Bose–Hubbard model on the Kekulé honeycomb lattice at filling 2

Each site of the infinite Kekulé honeycomb lattice (disjoint hexagons, joined by link bonds) holds any number of bosons, n = b†b. A site has 2 hexagon bonds and 1 link bond.
H = −Σ_hexagon K_ij − 0.1 Σ_link K_ij + Σ u_i, with K_ij = b_i†b_j + h.c. and u = (3/2)n(n − 1).
Bound e, the lowest energy per site at mean density ⟨n⟩ = 2.

Bounds and percentage ranges are rounded outwards (lower ends down, upper ends up). Gaps and other percentages come from the printed numbers.

Anderson's bound writes H as a sum of overlapping cluster Hamiltonians h, each at least its lowest level. A chemical potential handles the density: replacing u by v = u − 2.1n shifts e by −4.2. Each h conserves N = Σ n, so small N can be diagonalized (levels at or near the minimum are rounded down, to certified floors). For the tail of large N, h is bounded by a sum of one-site floors, since ±K_ij ≤ n_i + n_j.
A hexagon bond has h = −K₁₂ + (10/21)(v₁ + v₂). On |2, 2⟩, |3, 1⟩, |4, 0⟩ (symmetrized) it is [−8/7, −2√3, 0; −2√3, 2/7, −2; 0, −2, 32/7]. For N = 0…5 the lowest levels are 0, −2, −3.409, −4.126, −4.1557, −3.486. For whole n the floor is (5/7)n² − (19/7)n ≥ n − 33/7 on each end, so h ≥ N − 66/7, which is at least −3.4286 from N = 6 on.
A link bond has 0.1 times the h of a hexagon bond.
So e ≥ 4.2 − 4.1557 + 1/2 × (−0.4156) ≥ −0.164.

Trial states bound e from above. The best Gutzwiller product of one-site states that was found has probabilities P(0), P(1), … ≈ 0.024, 0.253, 0.465, 0.219, 0.036, 0.003, <0.001, … with |⟨b⟩| = 1.32. From its unrounded amplitudes, on-site energy 4.1053 and hopping −3.6425 give e ≤ 0.463. Products of clusters of 2 sites, holding 1/2 of the hexagon bonds, give 0.403. Those of 4 sites, holding 2/3 of the hexagon bonds and 1/6 of the link bonds, give 0.372.

In the table, a cluster's bonds first have equal weights within a class, each with its share of its ends. Then each u, n and bond gets its own weight. The chemical potential is optimized for every entry. Sectors up to the listed N are certified one by one, on symmetric states, which hold the lowest level by Perron–Frobenius. A star is all the bonds at one site. A double star is a bond and every bond that touches it. An asterisk means that the tail's floor is reached, so a higher N could do better. Gaps from the reweighted bounds to 0.372 are relative to T = 3.67, the size of the hopping energy in the cluster product.
clusters | sites | N ≤ | states in the largest sector | e ≥ (equal) | e ≥ (reweighted) | gap | seconds
bonds | 2, 2 | 24 | 13 | −0.164 | −0.164 | 15% | 0.2
stars | 4 | 26 | 1925 | 0.126 | 0.143* | 6.2% | 2
double stars | 6, 6 | 22 | 40404 | 0.160* | 0.201* | 4.7% | 20
hexagons | 6, 6 | 18 | 5638 | 0.171 | 0.213 | 4.3% | 1

Once averaged over the lattice's symmetries, a state has the same ⟨n⟩, ⟨u⟩ and ⟨K⟩ throughout each class, and reweighting exploits that. The optimum of the equally weighted hexagons has these uncertified averages:
part | averages | its best share of the class's u or K
α: 6 sites of degree 2 | ⟨n⟩ = 1.99, ⟨u⟩ = 3.927 | 0.90
6 hexagon bonds α–α | ⟨K⟩ = 3.56 | 0.95
β: 6 sites of degree 2 | ⟨n⟩ = 2.00, ⟨u⟩ = 3.882 | 0.10
3 hexagon bonds β–β | ⟨K⟩ = 3.71 | 0.05
3 link bonds β–β | ⟨K⟩ = 2.88 | 1.00
After reweighting, ⟨u⟩ = 3.966 on sites, ⟨K⟩ = 3.57 on hexagon bonds and ⟨K⟩ = 3.57 on link bonds. Leaving the weights of n, of u or of the bonds unoptimized gives 0.193, 0.177 or 0.173. With all weights free, also making equivalent sites agree on every P(n) up to n = 5 adds nothing visible. Thus 0.213 ≤ e ≤ 0.372, and the Gutzwiller bound is too high by 2.4% to 6.9% of T.

With the hopping scaled by s, using reweighted stars:
s | e ≥ | Gutzwiller e ≤ | its largest |⟨b⟩|
1/4 | 2.691 | 2.864 | 0.99
1/2 | 1.948 | 2.181 | 1.22
3/4 | 1.072 | 1.353 | 1.28
5/4 | −0.816 | −0.463 | 1.34
3/2 | −1.793 | −1.413 | 1.35
2 | −3.785 | −3.361 | 1.37
As e is concave in s, the true hopping energy at s = 1 is at least (−3.785 − 0.372)/1 = −4.157 and at most (0.372 − 1.948)/0.5 = −3.152.